Uncertainty principles compared for a linear potential in three dimensions

(a) A particle in three dimensions has H = −∇² + V with V = 9r (ħ²/2m = 1). E₀ is its lowest energy. Find which inequalities for the kinetic energy T bound E₀, and how well.
(b) E₀ is its lowest energy with angular momentum ℓ = 1. The rest is as in (a).
(c) E₀ is its lowest energy with angular momentum ℓ = 2. The rest is as in (a).

Bounds are rounded outwards (lower ones down, upper ones up). Gaps and percentages come from the rounded numbers as printed.

(a) The ground state has no node, so work among radial states. Here ∇²ψ = ψ″ + 2ψ′/r, with weight r².

The radial field r^q has divergence (q + 2)r^(q − 1), so Cauchy–Schwarz gives 4T⟨r^(2q)⟩ ≥ (q + 2)²⟨r^(q − 1)⟩². The power means ⟨r^k⟩^(1/k) grow with k.

Hardy, q = −1. T ≥ (1/4)⟨1/r²⟩, so H ≥ U = 9r + 1/(4r²), and
  r²(U − 41/8) = 9r³ − 41r²/8 + 1/4 = (r − 3/8)²(9r + 95/64) + (9/64)(r − 13/24)² ≥ 0
gives E₀ ≥ 41/8 = 5.125.

Coulomb, q = 0. With s = 1/⟨1/r⟩, T ≥ 1/s², while ⟨r⟩ ≥ s. So ⟨H⟩ ≥ F = 9s + 1/s², and
  s²(F − 49/6) = 9s³ − 49s²/6 + 1 = (s − 3/5)²(9s + 67/30) + (2/5)(s − 7/10)² ≥ 0
gives E₀ ≥ 49/6 > 8.166.

Intermediate, q = 1/2. With s = ⟨r⟩, ⟨1/√r⟩² ≥ 1/s and T ≥ 25/(16s²), while ⟨r⟩ = s. So ⟨H⟩ ≥ F = 9s + 25/(16s²), and
  s²(F − 189/20) = 9s³ − 189s²/20 + 25/16 = (s − 7/10)²(9s + 63/20) + 19/1000 ≥ 0
gives E₀ ≥ 189/20 = 9.45.

Heisenberg, q = 1. With s = √⟨r²⟩, T ≥ 9/(4s²). But ⟨r⟩ ≤ s points the wrong way for 9r, so the minimum of 9s + 9/(4s²), about 10.71, is not shown to be a bound. Numerically it lies above E₀.

Upper bound. The mean energy of any trial state is at least E₀. The state ψ = e^(−a²r²/2) has ⟨rⁿ⁺²⟩/⟨rⁿ⟩ = (n + 3)/(2a²) and ⟨r⟩ = 2/(√π·a), and kinetic energy 3a²/2. So ⟨H⟩ = 3a²/2 + 18/(√π·a), which has a minimum near a = 1.50, and a = 3/2 gives E₀ ≤ 27/8 + 12/√π < 10.146.

So 9.450 ≤ E₀ ≤ 10.146, a gap of 6.9% of the zero-point energy. Numerically (uncertified) E₀ ≈ 10.1164. On the same scale the lower bounds 5.125, 8.166 and 9.450 miss it by 49%, 19% and 6.6%, and the upper by 0.29%.

(b) Writing ψ = rYf(r), with Y a spherical harmonic, makes f a radial function in 5 dimensions, with ∇²f = f″ + 4f′/r and weight r⁴.

The radial field r^q has divergence (q + 4)r^(q − 1), so Cauchy–Schwarz gives 4T⟨r^(2q)⟩ ≥ (q + 4)²⟨r^(q − 1)⟩².

Hardy, q = −1. T ≥ (9/4)⟨1/r²⟩, so H ≥ U = 9r + 9/(4r²), and
  r²(U − 85/8) = 9r³ − 85r²/8 + 9/4 = (r − 3/4)²(9r + 7/8) + 2(r − 15/16)² ≥ 0
gives E₀ ≥ 85/8 = 10.625.

Coulomb, q = 0. With s = 1/⟨1/r⟩, T ≥ 4/s², while ⟨r⟩ ≥ s. So ⟨H⟩ ≥ F = 9s + 4/s², and
  s²(F − 207/16) = 9s³ − 207s²/16 + 4 = 9s(s − 1)² + (81/16)(s − 8/9)² ≥ 0
gives E₀ ≥ 207/16 > 12.937.

Intermediate, q = 1/2. With s = ⟨r⟩, ⟨1/√r⟩² ≥ 1/s and T ≥ 81/(16s²), while ⟨r⟩ = s. So ⟨H⟩ ≥ F = 9s + 81/(16s²), and
  s²(F − 14) = 9s³ − 14s² + 81/16 = 9s(s − 1)² + 4(s − 9/8)² ≥ 0
gives E₀ ≥ 14.

Heisenberg, q = 1. With s = √⟨r²⟩, T ≥ 25/(4s²). But ⟨r⟩ ≤ s points the wrong way for 9r, so the minimum of 9s + 25/(4s²), about 15.06, is not shown to be a bound. Numerically it lies above E₀.

Upper bound. The state f = e^(−a²r²/2) has ⟨rⁿ⁺²⟩/⟨rⁿ⟩ = (n + 5)/(2a²) and ⟨r⟩ = 8/(3√π·a), and kinetic energy 5a²/2. So ⟨H⟩ = 5a²/2 + 24/(√π·a), which has a minimum near a = 1.39, and a = 7/5 gives E₀ ≤ 49/10 + 120/(7√π) < 14.572.

So 14.000 ≤ E₀ ≤ 14.572, a gap of 3.9% of the height above the bottom of the well. Numerically (uncertified) E₀ ≈ 14.5433. On the same scale the lower bounds 10.625, 12.937 and 14.000 miss it by 27%, 11% and 3.7%, and the upper by 0.20%.

(c) Writing ψ = r²Yf(r), with Y a spherical harmonic, makes f a radial function in 7 dimensions, with ∇²f = f″ + 6f′/r and weight r⁶.

The radial field r^q has divergence (q + 6)r^(q − 1), so Cauchy–Schwarz gives 4T⟨r^(2q)⟩ ≥ (q + 6)²⟨r^(q − 1)⟩².

Hardy, q = −1. T ≥ (25/4)⟨1/r²⟩, so H ≥ U = 9r + 25/(4r²), and
  r²(U − 301/20) = 9r³ − 301r²/20 + 25/4 = (r − 11/10)²(9r + 3/4) + 4(r − 231/200)² + 4/625 ≥ 0
gives E₀ ≥ 301/20 = 15.05.

Coulomb, q = 0. With s = 1/⟨1/r⟩, T ≥ 9/s², while ⟨r⟩ ≥ s. So ⟨H⟩ ≥ F = 9s + 9/s², and
  s²(F − 135/8) = 9s³ − 135s²/8 + 9 = (s − 5/4)²(9s + 45/8) + 27/128 ≥ 0
gives E₀ ≥ 135/8 > 16.87.

Intermediate, q = 1/2. With s = ⟨r⟩, ⟨1/√r⟩² ≥ 1/s and T ≥ 169/(16s²), while ⟨r⟩ = s. So ⟨H⟩ ≥ F = 9s + 169/(16s²), and
  s²(F − 287/16) = 9s³ − 287s²/16 + 169/16 = (s − 4/3)²(9s + 81/16) + (s − 5/4)² ≥ 0
gives E₀ ≥ 287/16 > 17.93.

Heisenberg, q = 1. With s = √⟨r²⟩, T ≥ 49/(4s²). But ⟨r⟩ ≤ s points the wrong way for 9r, so the minimum of 9s + 49/(4s²), about 18.85, is not shown to be a bound. Numerically it lies above E₀.

Upper bound. The state f = e^(−a²r²/2) has ⟨rⁿ⁺²⟩/⟨rⁿ⟩ = (n + 7)/(2a²) and ⟨r⟩ = 16/(5√π·a), and kinetic energy 7a²/2. So ⟨H⟩ = 7a²/2 + 144/(5√π·a), which has a minimum near a = 1.32, and a = 4/3 gives E₀ ≤ 56/9 + 108/(5√π) < 18.41.

So 17.93 ≤ E₀ ≤ 18.41, a gap of 2.6% of the height above the bottom of the well. Numerically (uncertified) E₀ ≈ 18.381. On the same scale the lower bounds 15.05, 16.87 and 17.93 miss it by 18%, 8.2% and 2.5%, and the upper by 0.16%.